Three-photon Rabi model with a Kerr term: sixth level of a sector

A doublet (σz = ±1, σ₊ = σ₋† = |↑⟩⟨↓|) couples to an untruncated oscillator a. In units of a's quantum,
H = a†a + 0.1σz + 0.05a†²a² + 0.02(a³ + a†³)(σ₊ + σ₋).
Enclose the sixth-lowest eigenvalue E among the states that H connects to |0,↑⟩ (no quanta).

Bounds are rounded outwards (lower ones down, upper ones up). Gaps and percentage errors come from the printed numbers.

a³σ₋ annihilates |0,↑⟩, and a†³σ₋ and a†³σ₊ alternately generate |0,↑⟩, |3,↓⟩, |6,↑⟩, |9,↓⟩, |12,↑⟩, …. In this chain d(n) = ⟨n|H|n⟩ and β(n) = ⟨n−1|H|n⟩², counting sites from 0.
|6j,↑⟩: d(2j) = 6j + 0.1 + 0.05(6j)(6j−1) = 1.8j² + 5.7j + 0.1, β(2j) = 0.0004(6j)(6j−1)(6j−2).
|6j+3,↓⟩: d(2j+1) = (6j+3) − 0.1 + 0.05(6j+3)(6j+2) = 1.8j² + 7.5j + 3.2, β(2j+1) = 0.0004(6j+3)(6j+2)(6j+1).
Thus d = 0.1, 3.2, 7.6, 12.5, 18.7, 25.4, 33.4, 41.9, … and β = 0, 0.0024, 0.048, 0.2016, 0.528, 1.092, 1.9584, 3.192, ….

For any weight q > 0, a link can lower the energy by at most qψ(n)² + (β/q)ψ(n−1)², by a completed square. So H ≥ diag R, with R(n) = d(n) − q(n) − β(n+1)/q(n+1) and q(0) = 0. For the tail, q(2j) = 0.025(6j)(6j−1) and q(2j+1) = 0.025(6j+3)(6j+2) give
R(2j) = 1.8j² + 5.7j + 0.1 − 0.025(6j)(6j−1) − 0.016(6j+1) = 0.9j² + 5.754j + 0.084,
R(2j+1) = 1.8j² + 7.5j + 3.2 − 0.025(6j+3)(6j+2) − 0.016(6j+4) = 0.9j² + 6.654j + 2.986.
Beyond site 8, R(n) ≥ R(9) = 44.002 ≥ x = 25.317, so there the pivots of H − x, eliminated inwards by p(n) = d(n) − x − β(n+1)/p(n+1), are at least q(n). From q(9) = 17.55, rounding down:
p(8): 26.383 − 7.02/17.55 → 25.983
p(7): 16.583 − 4.8576/25.983 → 16.396
p(6): 8.083 − 3.192/16.396 → 7.888
p(5): 0.083 − 1.9584/7.888 → −0.166
p(4): −6.617 + 1.092/0.166 → −0.039
p(3): −12.817 + 0.528/0.039 → 0.721
p(2): −17.717 − 0.2016/0.721 → −17.997
p(1): −22.117 + 0.048/17.997 → −22.115
p(0): −25.217 + 0.0024/22.115 → −25.217
With five negative pivots, Sylvester's law of inertia allows at most five levels below x, so E ≥ 25.317.

Cutting the chain after site 8 can only raise each level (Ritz). At x = 25.319, rounding up:
p(8): 26.381 → 26.381
p(7): 16.581 − 4.8576/26.381 → 16.397
p(6): 8.081 − 3.192/16.397 → 7.887
p(5): 0.081 − 1.9584/7.887 → −0.167
p(4): −6.619 + 1.092/0.167 → −0.08
p(3): −12.819 + 0.528/0.08 → −6.219
p(2): −17.719 + 0.2016/6.219 → −17.686
p(1): −22.119 + 0.048/17.686 → −22.116
p(0): −25.219 + 0.0024/22.116 → −25.218
Six are negative, so E < 25.319.

Likewise, with more digits and enough sites to converge, for levels 1 to 7:
level | uncoupled | lower | upper
1 | 0.1 | 0.0992 | 0.0993
2 | 3.2 | 3.1898 | 3.1899
3 | 7.6 | 7.5696 | 7.5697
4 | 12.5 | 12.4558 | 12.4559
5 | 18.7 | 18.6221 | 18.6222
6 | 25.4 | 25.3177 | 25.3178
7 | 33.4 | 33.2695 | 33.2696
Levels 1 and 2 stay at least 3.09 apart.

Levels 5 to 7 have the mean spacing D ≈ 7.32. Each row is a separate certificate, whose pivots keep more digits than the worked ones.
last site kept | lower (pivots) | upper (chain cut there) | gap/D | time
5 | 25.31 | 25.57 | 0.036 | 6 ms
6 | 25.3144 | 25.3235 | 0.0012 | 6 ms
7 | 25.31769 | 25.31783 | 1.9e-5 | 7 ms
8 | 25.3177552 | 25.3177563 | 1.5e-7 | 6 ms
9 | 25.3177557588 | 25.3177557648 | 8.2e-10 | 6 ms

The uncertified eigenvector's largest weights are 94.6% on |15,↓⟩, 3.0% on |18,↑⟩ and 2.4% on |12,↑⟩, with ⟨a†a⟩ ≈ 15.0 and ⟨σz⟩ ≈ −0.893. Second-order perturbation theory about site 5 gives 25.4 + 1.092/6.7 − 1.9584/8 ≈ 25.31819, which is too high by 0.0059% of D.